Three spin-½ fermions on a ring with a barrier

Three spin-½ fermions (ħ = m = 1) move in the continuum on a ring of circumference 6, with −3 ≤ x ≤ 3, in the potential v(x) = 2χ[−0.25, 0.25], where χ is 1 on its interval and 0 elsewhere. They have the Rydberg-dressed repulsion w(r) = 0.5/[1 + r⁶] along the chord r = (6/π)|sin(πΔx/6)|. E is the lowest doublet without flux. What does a flux Φ of half a quantum do?

Bounds, including those on w and one-particle levels, are rounded outwards (lower ones down, upper ones up). Tabulated gaps come from the printed numbers.

The lowest one-particle levels are:
Φ | orbital | free wavenumber | energy to first order in v | certified at least
0 | 1 | 0 | 0 + 0.167 | 0.085
0 | 2, 3 | ±(1/3)π | 0.548 + 0.167 ± 0.159 | 0.555, 0.832
0 | 4, 5 | ±(2/3)π | 2.193 + 0.167 ± 0.138 | 2.219, 2.514
½ | 1, 2 | ±(1/6)π | 0.137 + 0.167 ± 0.165 | 0.138, 0.353
½ | 3, 4 | ±(1/2)π | 1.234 + 0.167 ± 0.150 | 1.249, 1.547
Dropping w gives E ≥ 2 × 0.085 + 0.555 = 0.725, and w ≥ w(6/π) ≥ 0.010 for each of three pairs raises that to 0.755.

A preliminary trial state gives E ≤ 1.17. Bazley's inequality w ≥ P[P(w + c)⁻¹P]⁻¹P − c holds for any projection P and shift c > 0. If P keeps the orbital products with energy under the cutoff 1.17 + 3c, all others stay at or above 1.17, and a finite matrix gives the bound. Projected singly, the pairs in the orbitals (1,1,2), even or odd under exchange, would trade means for harmonic means:
pair | number | ⟨w⟩ | 1/⟨1/(w + 0.2)⟩ − 0.2
(1,1) even | 1 | 0.218 | 0.128
(1,2) odd | 1.5 | 0.192 − 0.135 ≈ 0.057 | 0.038
(1,2) even | 0.5 | 0.192 + 0.135 ≈ 0.327 | 0.240
First order is about 0.725 + 0.218 + 1.5 × 0.057 + 0.5 × 0.327 ≈ 1.192. The cutoff 1.77 keeps six doublets and gives 1.073. The best trial state's main configurations in the first eight orbitals have these uncertified weights.
orbitals | energy | in that matrix's lowest state | in the best trial state
(1,1,2) | 2 × 0.085 + 0.555 = 0.725 | 0.9921 | 0.9787
(1,2,3) | 0.085 + 0.555 + 0.832 = 1.472 | 0.0079 | 0.0121
(2,3,3) | 0.555 + 2 × 0.832 = 2.219 | left out | 0.0048
(1,2,5) | 0.085 + 0.555 + 2.514 = 3.154 | left out | 0.0015
(1,3,4) | 0.085 + 0.832 + 2.219 = 3.136 | left out | 0.0014
(1,1,4) | 2 × 0.085 + 2.219 = 2.389 | left out | 0.0010
all others | – | under 0.0005 | 0.0005

Rayleigh–Ritz gives upper bounds, and gaps are relative to w's effect, 0.439.
c | cutoff | states | lower | upper | gap | time
0.2 | 1.77 | 6 | 1.07 | 1.19 | 27% | 40 ms
0.7 | 3.27 | 16 | 1.153 | 1.166 | 3.0% | 40 ms
1.5 | 5.67 | 41 | 1.1612 | 1.1642 | 0.68% | 50 ms
3 | 10.17 | 102 | 1.16306 | 1.16360 | 0.12% | 60 ms
7 | 22.17 | 338 | 1.16340 | 1.16353 | 0.030% | 0.13 s
15 | 46.17 | 1054 | 1.163470 | 1.163503 | 0.0075% | 0.92 s
So 1.163470 ≤ E ≤ 1.163503. Even without w, the enclosures of the orbital energies would leave a gap of 2.3×10⁻⁵. The trial state has ⟨Σw⟩ ≈ 0.411 and largest natural occupations 1.982, 0.998, 0.017, 0.002.

The same method encloses the other states.
state | bound without w | main orbitals and weight | lower | upper | minus E
lowest quartet at Φ = 0 | 1.472 | (1,2,3), over 99% | 1.727022 | 1.727086 | [0.563519, 0.563616]
lowest doublet at Φ = ½ | 0.629 | (1,1,2), 98% | 1.072726 | 1.072765 | [−0.090777, −0.090705]
lowest quartet at Φ = ½ | 1.740 | (1,2,3), over 99% | 1.990420 | 1.990462 | [0.826917, 0.826992]
The flux lowers the ground state by between 0.090705 and 0.090777. The ground state is a doublet at both fluxes.

Other repulsions give:
w | ground state at Φ = 0 | at Φ = ½ | shift
0.05/[1 + r⁶] | doublet [0.77214, 0.77218] | doublet [0.67813, 0.67817] | [−0.09405, −0.09397]
0.125/[1 + r⁶] | doublet [0.84063, 0.84067] | doublet [0.74721, 0.74726] | [−0.09346, −0.09337]
0.25/[1 + r⁶] | doublet [0.95170, 0.95174] | doublet [0.85927, 0.85932] | [−0.09247, −0.09238]
0.75/[1 + r⁶] | doublet [1.36294, 1.36301] | doublet [1.27333, 1.27341] | [−0.08968, −0.08953]